Stretching zero-point energy of chlorocyclobutane

Consider the 7 bonds to hydrogen of chlorocyclobutane (SMILES ClC1CCC1), in one puckered conformation, leaving out all other motion: 1 is C–H (1.099 Å, a = 1.97 Å⁻¹); 2 and 3 are C–H (1.100 Å, a = 1.95 Å⁻¹); 4 and 5 are C–H (1.100 Å, a = 1.94 Å⁻¹); 6 is C–H (1.100 Å, a = 1.95 Å⁻¹); 7 is C–H (1.101 Å, a = 1.95 Å⁻¹). With Δrᵢ a bond's extension and aᵢ its Morse parameter, let xᵢ = aᵢΔrᵢ ∈ ℝ, pᵢ = −i∂/∂xᵢ and yᵢ = 1 − exp(−xᵢ). Wilson's kinetic matrix and B3LYP/def2-SVP force constants, rounded and without couplings under 0.4%, give symmetric matrices g and f. In cm⁻¹, H = p·gp + y·fy, with

p·gp = 70.4p₁² + 68.9(p₂² + p₃² + p₆² + p₇²) + 68.2(p₄² + p₅²) − 3.5(p₂p₄ + p₃p₅) − 3.4p₆p₇,
y·fy = 34400y₁² + 35100(y₂² + y₃²) + 35400(y₄² + y₅²) + 35000y₆² + 34900y₇² + 400(y₂y₄ + y₃y₅) + 490y₆y₇.

Bound its lowest eigenvalue E. All claims are about this model, not about experiment.

Bounds, including any figure marked "at least", are rounded outwards (lower ones down, upper ones up); within lower bounds, ε and d·η/2 are rounded up, and the bonds' energies down. The percentages below come from the printed numbers.

Uncoupled, each bond would be a Morse oscillator with energy √(gᵢᵢfᵢᵢ) − gᵢᵢ/4, in all 1538.6005 + 2·1537.8924 + 2·1536.7454 + 1535.6755 + 1533.4555 = 10757.0071. Since |2gᵢⱼpᵢpⱼ| ≤ ε(gᵢᵢpᵢ² + gⱼⱼpⱼ²) for ε = |gᵢⱼ|/√(gᵢᵢgⱼⱼ), and likewise for f, paying for the cross terms leaves the shares (1, 0.974, 0.974, 0.974, 0.974, 0.975, 0.975) of the gᵢᵢ and (1, 0.994, 0.994, 0.994, 0.994, 0.992, 0.992) of the fᵢᵢ. So E ≥ 1538.6 + 2·1513.37 + 2·1512.24 + 1510.42 + 1508.24 = 10608.48, and with one quantum in bond 7 the next level is at least 13524.2.

Completing a square with any vector field F(x) gives p·gp ≥ div F − F·g⁻¹F. Take F = N(y − η) for a matrix N with diagonal d, so that div F = Σdᵢ(1 − yᵢ), and put η = f⁻¹d/2. What remains is a quadratic form, and

E ≥ tr N − d·η/2 whenever f − Nᵀg⁻¹N ⪰ 0.

For N = diag(1556.2, 1539.5, 1539.5, 1538.1, 1538.1, 1539, 1536.7) that matrix has the pivots 0.0222, 679, 679, 3.07, 3.07, 603, 3.57, and E ≥ 10787.1 − 118.00. The choice N = √(gf) makes the matrix vanish. Its trace is half the sum of the harmonic frequencies 3075.7, 3077.6, 3077.6, 3112.4, 3130.7, 3139.4, 3139.4, which before their rounding is at least 10876.4605. It has d = (1556.20, 1554.93, 1554.93, 1553.61, 1553.61, 1552.71, 1550.49) and η = (0.0226, 0.0220, 0.0220, 0.0218, 0.0218, 0.0220, 0.0221), whose unrounded values give d·η/2 ≤ 119.9483.

From above, take the product of exp(−bᵢ(1 − mᵢ)xᵢ + bᵢyᵢ), with b = (22.11, 22.57, 22.57, 22.78, 22.78, 22.54, 22.51) and means ⟨y⟩ = m = (0.0226, 0.022, 0.022, 0.0218, 0.0218, 0.022, 0.0221). Its energy is 5319.02 (kinetic) + 5318.81 (variances) + 119.80 (m·fm). Ritz's method multiplies it by polynomials in y. Each distance below is to the best opposite bound, 10756.520810 or 10756.520811, relative to the anharmonic correction 119.9483.

method | bound | distance | time
N diagonal | ≥ 10669.10 | 73% | 30 ms
N on bonds that meet (13 entries) | ≥ 10756.5122 | 0.0072% | 30 ms
N full (49 entries) | ≥ 10756.5122 | 0.0072% | 10 ms
degree 0 (1 function) | ≤ 10757.7 | 0.98% | 40 ms
degree 2 (36 functions) | ≤ 10756.538 | 0.014% | 50 ms
degree 4 (330 functions) | ≤ 10756.520829 | 1.6×10⁻⁵% | 60 ms
degree 6 (1716 functions) | ≤ 10756.520811 | 8.3×10⁻⁷% | 90 ms

Temple's inequality, with the variance 0.001274 at degree 6 and the next level's bound 13524.2, gives E ≥ 10756.520810. That beats the full N. So 10756.520810 ≤ E ≤ 10756.520811 for chlorocyclobutane, and the uncoupled value is too high by at least 0.48.

Forcing some entries of N to zero, and maximizing its trace again, shows what the 5 kinds of pair with the largest |NᵢⱼNⱼᵢ| are worth; the loss is the fall in the lower bound. Couplings are relative to the geometric mean of the diagonal, and the correlation of the y's is the Ritz state's.

pairs | bonds | in g | in f | correlation | loss
(2,4) (3,5) | C–H, C–H | −0.026 | 0.006 | −0.015 | 60
(6,7) | C–H, C–H | −0.025 | 0.007 | −0.016 | 27
(1,2) (1,3) | C–H, C–H | 0 | 0 | 0.000 | <0.3
(1,4) (1,5) | C–H, C–H | 0 | 0 | 0.000 | <0.3
(1,6) | C–H, C–H | 0 | 0 | 0.000 | <0.3

For other masses, recalculate the full N, and the Ritz value at degree 6 with b and m adapted to the new g. A deuteron on bond 1 makes g₁₁ = 37.97 and 10351.296 ≤ E ≤ 10351.305. A deuteron on bond 2 makes g₂₂ = 37.12 and 10350.581 ≤ E ≤ 10350.591. A deuteron on bond 4 makes g₄₄ = 36.75 and 10350.961 ≤ E ≤ 10350.971. A deuteron on bond 6 makes g₆₆ = 37.12 and 10351.166 ≤ E ≤ 10351.176. A deuteron on bond 7 makes g₇₇ = 37.12 and 10351.756 ≤ E ≤ 10351.766. In this model deuterium therefore prefers bond 2 (C–H), by at least 0.37 cm⁻¹.

Gaps and ratios use the printed bounds unless stated. Intermediate decimals and uncertified values are each rounded from full precision. The final lower bound is from Temple's inequality.